Lower bounds from smaller clusters, for d d d K⁻ π⁻

Five point charges move in continuous three-dimensional space, with H = Σ pᵢ²/2mᵢ + Σᵢ<ⱼ qᵢqⱼ/rᵢⱼ and ħ = 1. Particles 1 to 5 are d, d, d, K⁻, π⁻, with charges +1, +1, +1, −1, −1 and masses 17.75, 17.75, 17.75, 4.672, 1.321 in muon masses, so that energies are in muonic hartree. Only Coulomb forces act, and nothing decays. E is the bottom of the spectrum, at zero total momentum. No exclusion principle is imposed, as if identical particles were bosons or all had different internal states. Labels such as 14 name groups of particles. Bound E by splitting H.

Bounds are rounded outwards (lower ones down, upper ones up), with each ν in the sums over pairs rounded down. Gaps, and percentages of them, come from the printed numbers.

If H is split into pieces, E is at least the sum of their ground energies. An attraction −g/r with kinetic energy νk²/2, where the momentum k is conjugate to the separation, has the ground energy −g²/(2ν). An isolated pair has ν = 1/mᵢ + 1/mⱼ:
attracting pairs | g | ν | energy alone
14, 24, 34 | 1 | 1/17.75 + 1/4.672 | −1.849
15, 25, 35 | 1 | 1/17.75 + 1/1.321 | −0.6147

Drop the repulsions (12, 13, 23, 45) and divide each particle's kinetic energy equally among its attractions. Rounded down, the pairs get ν₁₄ = ν₂₄ = ν₃₄ = 0.09951; ν₁₅ = ν₂₅ = ν₃₅ = 0.2805, so E ≥ −½[3 × 1/0.09951 + 3 × 1/0.2805] ≥ −20.4215. Better, particle 1 gives all to 14; 2 gives all to 24; 3 gives all to 34; 4 gives 1/3 to 14, 1/3 to 24 and 1/3 to 34; 5 gives 1/3 to 15, 1/3 to 25 and 1/3 to 35. Then ν₁₄ = ν₂₄ = ν₃₄ = 0.1276; ν₁₅ = ν₂₅ = ν₃₅ = 0.2523, and E ≥ −½[3 × 1/0.1276 + 3 × 1/0.2523] ≥ −17.7008.

At zero total momentum p₁ can be eliminated, and any combination Σcₙpₙ with cⱼ − cᵢ = 1 (and c₁ = 0) is conjugate to the separation of i and j. A semidefinite program picks
k₁₄ = 0.516p₂ + 0.516p₃ + p₄ + 0.374p₅, ν₁₄ = 0.1802
k₁₅ = 0.16p₂ + 0.16p₃ + 0.116p₄ + p₅, ν₁₅ = 0.323
k₂₄ = −0.516p₂ + 0.484p₄ − 0.142p₅, ν₂₄ = 0.1802
k₂₅ = −0.16p₂ − 0.044p₄ + 0.84p₅, ν₂₅ = 0.323
k₃₄ = −0.516p₃ + 0.484p₄ − 0.142p₅, ν₃₄ = 0.1802
k₃₅ = −0.16p₃ − 0.044p₄ + 0.84p₅, ν₃₅ = 0.323
To three decimals, Σνk² is 0.112p₂² + 0.112p₃² + 0.27p₄² + 0.811p₅² + 0.112p₂·p₃ + 0.112p₂·p₄ + 0.112p₂·p₅ + 0.112p₃·p₄ + 0.112p₃·p₅ + 0.112p₄·p₅, and twice the kinetic energy is 0.113p₂² + 0.113p₃² + 0.27p₄² + 0.813p₅² + 0.113p₂·p₃ + 0.113p₂·p₄ + 0.113p₂·p₅ + 0.113p₃·p₄ + 0.113p₃·p₅ + 0.113p₄·p₅. Unrounded, the latter minus the former is positive semidefinite. So E ≥ −½[3 × 1/0.1802 + 3 × 1/0.323] ≥ −12.9681.

A triple can also keep part of a repulsion. Each takes a positive part of the kinetic form, which fixes its three ν (rounded here, with their shares of the isolated values; the rest of each is spent in triples that lack that pair). Its energy is at least inf (hφ)/φ for its Hamiltonian h and any φ > 0 (Barta). Here log φ is a polynomial of 255 terms in compactified distances, and Bernstein expansions verify the infimum. With optimized shares:
145 (and likewise 245, 345): potential −0.13/r₁₄ − 0.24/r₁₅ + (1/3)/r₄₅, with ν₁₄ = 0.03179 (12%), ν₁₅ = 0.10836 (13%), ν₄₅ = 0.02276 (2.3%). Its pair 14 alone would have −0.2658, and the triple is above −0.26773.
124 (and likewise 134, 234): potential −0.435/r₁₄ − 0.435/r₂₄ + 0.53/r₁₂, with ν₁₄ = 0.1065 (39%), ν₂₄ = 0.1065 (39%), ν₁₂ = 0.0004 (0.36%). Its pair 14 alone would have −0.8884, and the triple is above −0.89476.
125 (and likewise 135, 235): potential −0.38/r₁₅ − 0.38/r₂₅ + 0.47/r₁₂, with ν₁₅ = 0.2199 (27%), ν₂₅ = 0.2199 (27%), ν₁₂ < 0.0001. Its pair 15 alone would have −0.3283, and the triple is above −0.32987.
So E ≥ −3 × 0.26773 − 3 × 0.89476 − 3 × 0.32987 ≥ −4.4771.

From above, 300 correlated Gaussians give E ≤ −2.7412, in ball arithmetic. Relative to that energy:
pieces | E ≥ | gap | seconds
pairs, equal shares | −20.4215 | 645% | –
pairs, tuned shares | −17.7008 | 546% | –
pairs, mixed momenta | −12.9681 | 373% | 0.02
triples | −4.4771 | 63% | 67
Thus −4.4771 ≤ E ≤ −2.7412, from the row for triples. Triples close 83% of the gap that pairs leave.

The rest is uncertified. The triples' own trial energies add up to −4.4477, so up to about 1.7% of their gap comes from bounding them, and the rest from the splitting. With the repulsions dropped, the best triples would give about −12.5. In the Gaussian state the repulsion is 2.80 (12, 13, 23) and 0.931 (45), or 36% of the pairs' gap of 10.2269. Each triple's mean in that state exceeds its bound. The last column is the loss, relative to |E|, of the best splitting without that triple and its copies.
triple | mean | excess, over all copies | loss without it
145 (×3) | −0.05815 | 0.62874 | 15%
124 (×3) | −0.70425 | 0.57153 | 152%
125 (×3) | −0.15136 | 0.53553 | 67%

The relaxations' optimal ⟨1/r⟩, beside the Gaussian state's:
pairs | coupling | pairs' optimum | triples' optimum | Gaussians
12, 13, 23 | +1 | dropped | 0.25 | 0.934
14, 24, 34 | −1 | 5.55 | 2.2 | 2.02
15, 25, 35 | −1 | 3.10 | 1.0 | 1.06
45 | +1 | dropped | under 0.01 | 0.931